A particle in a wavy disc with the harmonics 1 and 2

A hard wall follows (1.25ρ cos t, ρ sin t), with ρ = 1 + 0.2 cos t + 0.1 cos 2t. Bound the lowest eigenvalue λ of the continuum −∇² inside.

Bounds, including those on the sums u and v, are rounded outwards (lower ones down, upper ones up). Percentages come from the printed bounds.

The area is 1.28125π, so Faber–Krahn gives λ ≥ 4.513. In polar coordinates, these two sums solve −∇²ψ = k²ψ exactly, for k = 2.18 and 2.22:

u = J₀(2.18r) + 0.47 J₁(2.18r) cos θ + 0.67 J₂(2.18r) cos 2θ + 0.08 J₃(2.18r) cos 3θ
v = J₀(2.22r) + 0.48 J₁(2.22r) cos θ + 0.66 J₂(2.22r) cos 2θ + 0.08 J₃(2.22r) cos 3θ

Along the part of the wall that symmetry doesn't repeat, with each term rounded to four decimals and left out if that gives zero:

t | r, θ | u on the wall | v on the wall
0° | 1.625, 0.0° | −0.3856 + 0.0562 + 0.3036 + 0.0314 = 0.0056 | −0.3925 + 0.0443 + 0.2928 + 0.0320 = −0.0234
15° | 1.580, 12.1° | −0.3720 + 0.0737 + 0.2842 + 0.0245 = 0.0104 | −0.3813 + 0.0628 + 0.2755 + 0.0250 = −0.0180
30° | 1.459, 24.8° | −0.3148 + 0.1150 + 0.2104 + 0.0073 = 0.0179 | −0.3298 + 0.1072 + 0.2062 + 0.0075 = −0.0089
45° | 1.292, 38.7° | −0.1918 + 0.1483 + 0.0704 − 0.0097 = 0.0172 | −0.2122 + 0.1449 + 0.0698 − 0.0100 = −0.0075
60° | 1.121, 54.2° | −0.0205 + 0.1404 − 0.0925 − 0.0157 = 0.0117 | −0.0432 + 0.1404 − 0.0924 − 0.0164 = −0.0116
75° | 0.983, 71.5° | 0.1421 + 0.0841 − 0.2052 − 0.0101 = 0.0109 | 0.1200 + 0.0851 − 0.2063 − 0.0105 = −0.0117
90° | 0.900, 90.0° | 0.2458 − 0.2306 = 0.0152 | 0.2250 − 0.2326 = −0.0076
105° | 0.878, 108.5° | 0.2740 − 0.0867 − 0.1781 + 0.0076 = 0.0168 | 0.2537 − 0.0883 − 0.1797 + 0.0080 = −0.0063
120° | 0.908, 125.8° | 0.2360 − 0.1590 − 0.0735 + 0.0096 = 0.0131 | 0.2151 − 0.1617 − 0.0741 + 0.0100 = −0.0107
135° | 0.972, 141.3° | 0.1560 − 0.2078 + 0.0557 + 0.0052 = 0.0091 | 0.1341 − 0.2105 + 0.0560 + 0.0054 = −0.0150
150° | 1.046, 155.2° | 0.0668 − 0.2319 + 0.1782 − 0.0038 = 0.0093 | 0.0442 − 0.2336 + 0.1787 − 0.0040 = −0.0147
165° | 1.103, 167.9° | −0.0001 − 0.2386 + 0.2639 − 0.0128 = 0.0124 | −0.0228 − 0.2390 + 0.2641 − 0.0134 = −0.0111
180° | 1.125, 180.0° | −0.0245 − 0.2390 + 0.2942 − 0.0166 = 0.0141 | −0.0471 − 0.2389 + 0.2942 − 0.0173 = −0.0091

A fine grid with a bound on the second derivative proves u ≥ 0.0054 and v ≤ −0.0061 on the whole wall. As v(0) = 1, a nodal domain of v lies inside, so λ ≤ 2.22² = 4.9284. If u were negative somewhere inside, that nodal domain would have the level 2.18², and so by Faber–Krahn an area of at least 1.216π. For r ≤ 0.3, |Jₘ(x)| ≤ (x/2)ᵐ/m! gives u ≥ J₀(0.654) − 0.190 > 0. The remaining area 1.19125π is too small. So u is positive, and by Barta λ ≥ 2.18² = 4.7524. Linear programs for the coefficients, which must leave a margin for the gaps in the grid, give:

highest order | lower | upper | gap/upper | time
0 | 2.19 | 7.52 | 71% | 0.2 s
1 | 2.96 | 7.15 | 59% | 0.3 s
2 | 4.73 | 4.97 | 4.8% | 0.3 s
4 | 4.821 | 4.876 | 1.1% | 0.5 s
7 | 4.8446 | 4.8507 | 0.13% | 0.8 s
11 | 4.84722 | 4.84803 | 0.017% | 1.0 s

The best lower bound, 4.84722, beats Faber–Krahn by 7.4%.